Band minimum with anisotropic spin–orbit coupling, in a hexagonal lattice with plane group p31m

A spin-½ particle in the infinite plane has H = p² + 1.5 p₁σy − 0.75 p₂σx + V, where p₁ and p₂ are the components of −i∇ along ∇x and across it (on the side of ∇y), and

V = −0.6 C₁ − 0.6 C₂ + 0.4 C₃
C₁ = cos(2x − y) + cos(x − 2y) + cos(x + y)
C₂ = sin(2x − y) − sin(x − 2y) − sin(x + y)
C₃ = cos(3x − 2y) + cos(3x − y) + cos(2x − 3y) + cos(2x + y) + cos(x − 3y) + cos(x + 2y)

The coordinates are the phases bᵢ·r of the cell's reciprocal basis, so ∇² = ∂x² + ∂x∂y + ∂y², with energies in units of ħ²b₁²/2m. Reciprocal vectors G = (h, j) have integer entries, and |G|² = h² + hj + j². Bound its least energy E₁ over all Bloch vectors.

Bounds are rounded outwards (lower ones down, upper ones up), and squared distances are rounded up. Percentages come from the printed numbers.

Term by term V ≥ −(0.6×3 + 0.6×3 + 0.4×6) = −6, and subdividing the cell proves V ≥ v = −3.01. First bound E₀, the least energy of p² + V, whose eigenfunction is positive and so fully symmetric.

function | t = p² | mean square
f₁ = 1 | 0 | 1
f₂ = cos x + cos y + cos(x − y) | 1 | 3/2
f₃ = cos(2x − y) + cos(x − 2y) + cos(x + y) | 3 | 3/2
f₄ = sin(2x − y) − sin(x − 2y) − sin(x + y) | 3 | 3/2
f₅ = cos 2x + cos 2y + cos(2x − 2y) | 4 | 3/2
f₆ = cos(3x − 2y) + cos(3x − y) + cos(2x − 3y) + cos(2x + y) + cos(x − 3y) + cos(x + 2y) | 7 | 3
f₇ = cos 3x + cos 3y + cos(3x − 3y) | 9 | 3/2
f₈ = cos(4x − 2y) + cos(2x − 4y) + cos(2x + 2y) | 12 | 3/2
f₉ = sin(4x − 2y) − sin(2x − 4y) − sin(2x + 2y) | 12 | 3/2
f₁₀ = cos(4x − 3y) + cos(4x − y) + cos(3x − 4y) + cos(3x + y) + cos(x − 4y) + cos(x + 3y) | 13 | 3
f₁₁ = cos 4x + cos 4y + cos(4x − 4y) | 16 | 3/2
f₁₂ = cos(5x − 3y) + cos(5x − 2y) + cos(3x − 5y) + cos(3x + 2y) + cos(2x − 5y) + cos(2x + 3y) | 19 | 3

C₁f₁ = f₃
C₂f₁ = f₄
C₃f₁ = f₆
Vf₁ = −0.6 f₃ − 0.6 f₄ + 0.4 f₆
C₁f₃ = (3/2) f₁ + f₃ + f₇ + (1/2) f₈
C₂f₃ = −f₄ + (1/2) f₉
C₃f₃ = f₂ + f₅ + (1/2) f₆ + (1/2) f₁₀ + f₁₁ + (1/2) f₁₂
Vf₃ = −0.9 f₁ + 0.4 f₂ − 0.6 f₃ + 0.6 f₄ + 0.4 f₅ + 0.2 f₆ − 0.6 f₇ − 0.3 f₈ − 0.3 f₉ + 0.2 f₁₀ + 0.4 f₁₁ + 0.2 f₁₂

Orthogonal to f₁ and f₃, p² + V ≥ t + v ≥ 1 − 3.01 = −2.01. So E = −2.051 is a lower bound if the Schur complement of p² + V − E on f₁ and f₃ is nonnegative. Each other function lowers that by at most the product of its couplings over t + v − E, which leaves [[a, b], [b, c]], with
a = 2.051 − 0.54/2.041 − 0.48/6.041 ≥ 1.7069
c = 6.6765 − 0.24/0.041 − 0.54/2.041 − 0.24/3.041 − 0.12/6.041 − 0.54/8.041 − 0.27/11.041 − 0.12/12.041 − 0.24/15.041 − 0.12/18.041 ≥ 0.3352
|b| = |−0.9 + 0.54/2.041 − 0.24/6.041| ≤ 0.6752
As a > 0 and ac ≥ b², E₀ ≥ −2.051. From above, f₁ + u f₃ has energy (−1.8 u + 3.6 u²)/(1 + 1.5 u²), and u = 0.23 gives E₀ ≤ −0.207. More functions give −0.3995 ≤ E₀ ≤ −0.3994.

Without V the least energy is min [p² − 1.5 |p|] = −0.5625, so E₁ ≥ −3.573. Multiplying the minimizing spinor plane wave by that eigenfunction gives E₁ ≤ E₀ − 0.5625 ≤ −0.961. Completing squares, H = (p₁ + 0.75σy)² + (p₂ − 0.375σx)² − 0.703125 + V. A gauge field, even a matrix one, can't bring the kinetic energy below that of the spinor's modulus, so this diamagnetic inequality gives E₁ ≥ E₀ − 0.703125 ≥ −1.103. Or give a share s of p² to the spin terms and the rest to V, and add the two parts' least energies. These rows include the best of s = 0.1, 0.2, …, 0.9:

s | spin part ≥ | lattice part ≥ | E₁ ≥
0.4 | −1.407 | −0.684 | −2.091
0.6 | −0.938 | −0.988 | −1.926
0.8 | −0.704 | −1.495 | −2.199

V's symmetries that keep the two axes, with the spin turned to match, and time reversal leave 1/4 of the zone, a quadrilateral with corners Γ = (0, 0), M = (1/2, 0), K = (1/3, 1/3) and K′ = (−1/3, 2/3). Keep 218 spinor waves, and use H ≥ p² − 1.5 |p| − 3.01 on the rest, with |p| ≥ |G| − max |k|, in a Schur complement at energy 0.4, to get a lower matrix. Cut the domain into cells, and let μ be the lower matrix's least eigenvalue at k, which is at most the lowest band there. For any point c, μ − |k − c|² is concave in k, so its least value at the corners bounds the whole cell. With rounded entries, eight triangles give E₁ ≥ −1.024:

corners | μ there | c | squared distance to c | least difference
(−1/6, 1/3), (−1/12, 5/12), K′ | −0.939, −0.932, −0.935 | (−0.25, 0.49) | 0.019, 0.021, 0.024 | −0.959
(−1/6, 1/3), (1/6, 1/6), (−1/12, 5/12) | −0.939, −0.989, −0.932 | (0.1, 0.2) | 0.054, 0.004, 0.041 | −0.993
(−1/12, 5/12), (0, 1/2), K′ | −0.932, −0.911, −0.935 | (−0.21, 0.55) | 0.017, 0.037, 0.015 | −0.950
Γ, (1/6, 1/6), (−1/6, 1/3) | −0.966, −0.989, −0.939 | (0.1, 0.11) | 0.034, 0.012, 0.062 | −1.001
Γ, M, (1/6, 1/6) | −0.966, −0.953, −0.989 | (0.24, 0) | 0.058, 0.068, 0.021 | −1.024
(1/6, 1/6), (0, 1/2), (−1/12, 5/12) | −0.989, −0.911, −0.932 | (0.16, 0.18) | 0.001, 0.077, 0.058 | −0.990
(1/6, 1/6), K, (0, 1/2) | −0.989, −0.935, −0.911 | (0.2, 0.2) | 0.004, 0.054, 0.070 | −0.993
(1/6, 1/6), M, K | −0.989, −0.953, −0.935 | (0.26, 0.13) | 0.007, 0.044, 0.062 | −0.997

Ritz's value at (15/64, 0), found by the bisection below, gives E₁ ≤ −1.00013. The slack is the distance to the best upper bound, as a share of E₀ − E₁ ≈ 0.601. Now bisect the worst cell repeatedly, each half keeping its parent's bound if that is better. Here the corner values and distances aren't rounded.

method | E₁ ≥ | slack | time
diamagnetic | −1.103 | 17% | –
sharing, s = 0.6 | −1.926 | 154% | –
two triangles | −1.058 | 9.6% | 0.1 s
eight triangles | −1.022 | 3.6% | 0.7 s
30 triangles | −1.00029 | 0.027% | 2.9 s

So −1.00029 ≤ E₁ ≤ −1.00013. At Γ the band is at least −0.966, so the minimum isn't there. The spin terms gain between 1.06 and 1.07 times what they do without V. At other couplings:

spin–orbit terms times | E₀ − E₁ | without V | a near-best k
0.5 | [0.149, 0.150] | 0.141 | (0.38, 0)
1 | [0.600, 0.601] | 0.563 | (0.23, 0)
1.5 | [1.324, 1.325] | 1.266 | (0.13, 0)